Contact forces on a line: energy bounds for AABBC with masses 1 : 2 : 3

Particles on a continuous line, at zero total momentum, have H = Σpᵢ²/2mᵢ − Σgᵢⱼ δ(xᵢ − xⱼ), with ħ = 1, masses m_A = 1, m_B = 2 and m_C = 3, and couplings g_AA = 0, g_AB = 3, g_AC = 2, g_BB = 0 and g_BC = 0. Like particles are bosons. Bound the bottom E of the spectrum of AABBC, and test its stability.

Bounds given as decimals are rounded outwards (lower ones down, upper ones up), and decimal values of ε down. Percentages come from the printed numbers.

Pairs. If the kinetic energy is shared out as Σaᵢⱼpᵢⱼ², with pᵢⱼ conjugate to xᵢ − xⱼ, each attractive pair contributes at least −g²/4a. With μ the reduced mass, the naive a = 1/(8μ) drops the pairs' overall motion, and Hall and Post's a = (mᵢ + mⱼ)/(2μΣm) does not. Their optimized version also mixes spectators' momenta into each pᵢⱼ (particles are numbered alphabetically). Percentages are gaps to the best upper bound, relative to its size.
The attractive pairs AB and AC get a = (3/16, 1/6) and E ≥ 4 × (−12) + 2 × (−6) = −60 (186%), or a = (1/4, 8/27) and E ≥ 4 × (−9) + 2 × (−27/8) = −171/4 (104%). With p₁₃ = (p₁ − p₃)/2 − (43/320)p₂ + (3/320)p₄ − (1/64)p₅ and p₁₅ = (p₁ − p₅)/2 − (27/352)p₂ + (1/32)(p₃ + p₄), the shares can be a = (0.4816, 0.3363), rounded down, and E ≥ −24.64 (18%).

Orderings. Cut space into the orderings of the particles, and split each contact's g into shares y and y′ for the two orderings that meet there. In one ordering, give the particles numbers u that step up by y from left to right. Completing the squares |∂ᵢΨ + 2mᵢuᵢΨ|², with Σmu shifted to 0, absorbs those shares and leaves the energy ε = −2[Σmu² − (Σmu)²/Σm], so E ≥ min ε. One choice is y = g/2. Another is Barta's, 2mᵢuᵢ = −∂ᵢ ln ψ for ψ = exp(−Σκᵢⱼ|xᵢ − xⱼ|) with κ = μg, and then ε is ψ's local energy. Mirror images are counted together.
Here κ = 0 (AA), 2 (AB), 3/2 (AC), 0 (BB) and 0 (BC).
ordering | ε for y = g/2 | 2mu from ψ | its ε
AABBC | −7 | −11/2, −11/2, 4, 4, 3 | −159/4
AABCB | −7 | −11/2, −11/2, 4, 3, 4 | −159/4
AACBB | −28/9 | −11/2, −11/2, 3, 4, 4 | −159/4
ABABC | −49 | −11/2, 0, −3/2, 4, 3 | −87/4
ABACB | −331/9 | −11/2, 0, −3/2, 3, 4 | −87/4
ABBAC | −34 | −11/2, 0, 0, 5/2, 3 | −79/4
ABBCA | −58/9 | −11/2, 0, 0, 0, 11/2 | −121/4
ABCAB | −27 | −11/2, 0, 0, 3/2, 4 | −81/4
ABCBA | −9 | −11/2, 0, 0, 0, 11/2 | −121/4
ACABB | −286/9 | −11/2, 0, −5/2, 4, 4 | −105/4
ACBAB | −298/9 | −11/2, 0, 0, 3/2, 4 | −81/4
BAABC | −27 | −4, −3/2, −3/2, 4, 3 | −47/4
BAACB | −163/9 | −4, −3/2, −3/2, 3, 4 | −47/4
BABAC | −82 | −4, −3/2, 0, 5/2, 3 | −39/4
BACAB | −54 | −4, −3/2, 0, 3/2, 4 | −41/4
BBAAC | −22 | −4, −4, 5/2, 5/2, 3 | −63/4
Halving is limited by BABAC, where u = (0, 3/2, 3, 9/2, 11/2) and E ≥ −2[525/4 − (57/2)²/9] = −82 (291%). Barta's choice is limited by AABBC, and gives E ≥ −159/4 (90%).

Best shares. Maximizing min ε, with y + y′ ≥ g at each contact, is a convex problem, whose solution is rounded here. The last column compares its multipliers with the orderings' probabilities in the best one-term trial state, each rounded so that they add up to 1.
ordering | y | ε | probability
AABBC | 0, 2.75, 0, −0.29 | −21.74 | 0.068 / 0.050
AABCB | 0, 2.77, −0.32, 0.29 | −21.75 | 0.061 / 0.043
AACBB | 0, 2.44, 0.32, 0 | −21.76 | 0.055 / 0.039
ABABC | 1.89, 0.25, 1.45, −0.43 | −21.62 | 0.074 / 0.074
ABACB | 1.89, 0.23, 1.04, 0.43 | −21.65 | 0.066 / 0.064
ABBAC | 2.19, 0, 1.55, −0.28 | −21.85 | 0.077 / 0.087
ABBCA | 2.37, 0, 0.01, 2.28 | −21.73 | 0.092 / 0.078
ABCAB | 2.12, 0.11, 0.96, 0.66 | −21.66 | 0.076 / 0.077
ABCBA | 2.34, −0.01, −0.01, 2.34 | −21.72 | 0.047 / 0.040
ACABB | 1.93, −0.44, 1.86, 0 | −21.54 | 0.066 / 0.057
ACBAB | 2.17, −0.11, 1.14, 0.63 | −21.76 | 0.076 / 0.075
BAABC | 1.11, 0, 1.79, −0.48 | −21.83 | 0.055 / 0.071
BAACB | 1.11, 0, 1.3, 0.48 | −21.65 | 0.049 / 0.061
BABAC | 0.81, 0.83, 1.21, −0.17 | −21.55 | 0.059 / 0.084
BACAB | 0.88, 0.7, 0.7, 0.88 | −21.94 | 0.029 / 0.037
BBAAC | 0, 2.17, 0, 0.07 | −21.76 | 0.050 / 0.063
So E ≥ −21.94, and with six decimals in y, E ≥ −21.71 (3.6%, 0.1 s).

Upper bounds. The state exp(−Σ c × gap between neighbours) is continuous if each rate c depends only on the two groups that the gap separates, and an ordering then has weight Π1/c, as does its mirror image.
Barta's ψ has c = 11/2 (A|ABBC), 4 (B|AABC), 3 (C|AABB), 11 (AA|BBC), 11/2 (AB|ABC), 11/2 (AC|ABB), 8 (BB|AAC) and 7 (BC|AAB), and the weighted mean of its ε gives E ≤ −19.45. Rates (4.9, 5.1, 4.4, 9.6, 6.5, 6.6, 8.6, 7.8) give −20.70, and a sum of six such terms gives −20.95 (13 s).

Result. The same method bounds the fragments, whose energies are the break-up thresholds. For the whole cluster, −21.71 ≤ E ≤ −20.95. The thresholds obey E(AABB) ≥ −15.23, E(AABC) ≥ −11.41, E(ABBC) ≥ −9.49 and E(ABB) + E(AC) ≥ −8.38, and the rest are no lower than the last, so AABBC is stable by at least 5.7.